Three qubits on a chain with ZZ coupling, and one mode with transverse coupling

With Pauli matrices X, Y, Z and an untruncated oscillator a, in units of a's quantum,
H = 0.5(Z₁ + Z₂) + Z₃ + Z₁Z₂ + Z₂Z₃ + a†a + 0.6(X₁ − X₃)(a + a†).
Bound the ground energy E from below, by sums of squares and by constraints on the ground state's moments.

Bounds are rounded outwards (lower ones down, upper ones up). Gaps and percentages come from the printed numbers, unless stated otherwise.

H is real and commutes with Z₂ and Z₁Z₃(−1)^(a†a). A Ritz state with up to 10 quanta gives E ≤ −3.20480989, which is S ≈ 0.205 below the uncoupled level at −3.000. Dropping the square A†A with A = 0.6(X₁ − X₃) + a leaves −0.72 + 0.5(Z₁ + Z₂) + Z₃ + Z₁Z₂ + Z₂Z₃ + 0.72X₁X₃, so E ≥ −3.7933, a gap of 2.9 S.

Any other squares A†A may be dropped too, if what remains acts on the qubits alone. Letting A combine a, a† and qubit operators of the same symmetry gives −3.2161, closing 98% of that gap. Further terms in A, the best pair first, with the runners-up in brackets:
X₁Z₂X₃a and X₁Z₂X₃a†: −3.20531, 99.9% closed (in their place, the pair with X₁X₃a would reach about −3.20531 and that with Z₁a −3.20611).

Pruned and rounded, such a certificate is H = R + Σ Qᵢⱼvᵢ†vⱼ, with Q positive semidefinite and given by its lower triangle:
v = (X₁, X₃, iY₃, iY₁Z₂, iZ₂Y₃, a, a†),
Q = [0.487; −0.449, 0.538; 0.202, −0.246, 0.133; −0.419, 0.393, −0.187, 0.386; 0.202, −0.246, 0.102, −0.187, 0.133; 0.389, −0.368, 0.12, −0.221, 0.12, 0.841; 0.211, −0.232, 0.12, −0.221, 0.12, 0, 0.159].
Expanding reproduces H's terms with oscillators, here up to adjoints:
X₁a: 0.389 + 0.211 = 0.6
X₃a: −0.368 − 0.232 = −0.6
a†a: 0.841 + 0.159 = 1
iY₃a: −0.12 + 0.12 = 0
iY₁Z₂a: 0.221 − 0.221 = 0
iZ₂Y₃a: −0.12 + 0.12 = 0
What remains is R = −1.836 + 0.5Z₁ + 0.296Z₂ + 0.508Z₃ + 0.162Z₁Z₂ + 0.898X₁X₃ + 0.374Y₁Y₃ + 0.508Z₂Z₃ + 0.374Y₁Z₂Y₃, whose lowest eigenvalue gives E ≥ −3.225. This short version closes 97% of the first gap.

Allowing every A that is linear in the oscillator is the same as minimizing ⟨H⟩ over moments of degree 2 with all ⟨A†A⟩ ≥ 0, and gives −3.204851. An eigenstate also has ⟨[H, O]⟩ = 0, which that optimum violates. Of the most violated cases, these four gain most, with shares from unrounded bounds:
[H, X₁Z₃a] = −0.6Z₃ + 0.6iX₁Y₃ − X₁Z₃a + iY₁Z₃a + 2iY₁Z₂Z₃a + 1.2i(X₁Y₃a² + X₁Y₃a†a) has the mean −9.9e-4. Imposed alone, it closes under 1% of what is left.
[H, X₁Z₂Z₃a] = −0.6Z₂Z₃ + 0.6iX₁Z₂Y₃ + 2iY₁Z₃a − X₁Z₂Z₃a + iY₁Z₂Z₃a + 1.2i(X₁Z₂Y₃a² + X₁Z₂Y₃a†a) has the mean −9.9e-4. Imposed alone, it closes under 1% of what is left.
[H, Z₁X₃a] = 0.6Z₁ − 0.6iY₁X₃ − Z₁X₃a + 2iZ₁Y₃a + 2iZ₁Z₂Y₃a − 1.2i(Y₁X₃a² + Y₁X₃a†a) has the mean −0.0010. Imposed alone, it closes under 1% of what is left.
[H, Z₁Z₂X₃a] = 0.6Z₁Z₂ − 0.6iY₁Z₂X₃ + 2iZ₁Y₃a − Z₁Z₂X₃a + 2iZ₁Z₂Y₃a − 1.2i(Y₁Z₂X₃a² + Y₁Z₂X₃a†a) has the mean −0.0010. Imposed alone, it closes under 1% of what is left.
A ground state has ⟨O†[H, O]⟩ ≥ 0 as well, since O cannot lower its energy. One case limits the fourth moment:
O = a²: ⟨1.2(X₁a†²a − X₃a†²a) + 2a†²a²⟩ ≤ 0.

In the table O runs over the products whose commutator fits the degree, and ⟨Oᵢ†[H, Oⱼ]⟩ is a positive matrix. A row keeps the bound from a subset of its constraints if that came out higher.
constraints | moments | lower bound | gap/S | time
degree 2: squares | 55 | −3.204851 | 2.0e-4 | 20 ms
and [H, O] | 55 | −3.20481040 | 2.5e-6 | 30 ms
and O†[H, O] | 55 | −3.20481040* | 2.5e-6 | 0.1 s
degree 4: squares alone | 131 | −3.204851 | 2.0e-4 | 0.1 s
and O†[H, O] for O = a² | 131 | −3.2048130 | 1.5e-5 | 70 ms
and [H, O] | 131 | −3.20481000 | 5.4e-7 | 0.1 s
and O†[H, O] | 131 | −3.20481000* | 5.4e-7 | 0.9 s
*Proved, but the solver was too inaccurate to tell whether these constraints give more.
Squares of degree 4 alone gain nothing, as their quartic terms cannot cancel. The solver's residuals are bounded with the ground state's ‖aᵏψ‖ ≤ 1.2ᵏ, which follows from taking those powers for O. Maximizing ⟨H⟩ under the last row's constraints gives E ≤ −3.2048060 with no trial state.

With ⟨H⟩ held below the Ritz bound, the sixth row encloses these moments of the equal mixture of ground states:
moment | first row's optimum (uncertified) | proved
⟨Z₁⟩ | −0.927 | [−0.9269, −0.9268]
⟨Z₂⟩ | 1.000 | [0.9999, 1.0000]
⟨Z₃⟩ | −0.950 | [−0.9504, −0.9503]
⟨Z₁Z₂⟩ | −0.927 | [−0.9269, −0.9268]
⟨Z₂Z₃⟩ | −0.950 | [−0.9504, −0.9503]
⟨X₁a⟩ | −0.242 | [−0.2424, −0.2423]
⟨X₃a⟩ | 0.203 | [0.2027, 0.2028]
⟨a²⟩ | 0.267 | [0.2670, 0.2671]
⟨a†a⟩ | 0.121 | [0.1203, 0.1204]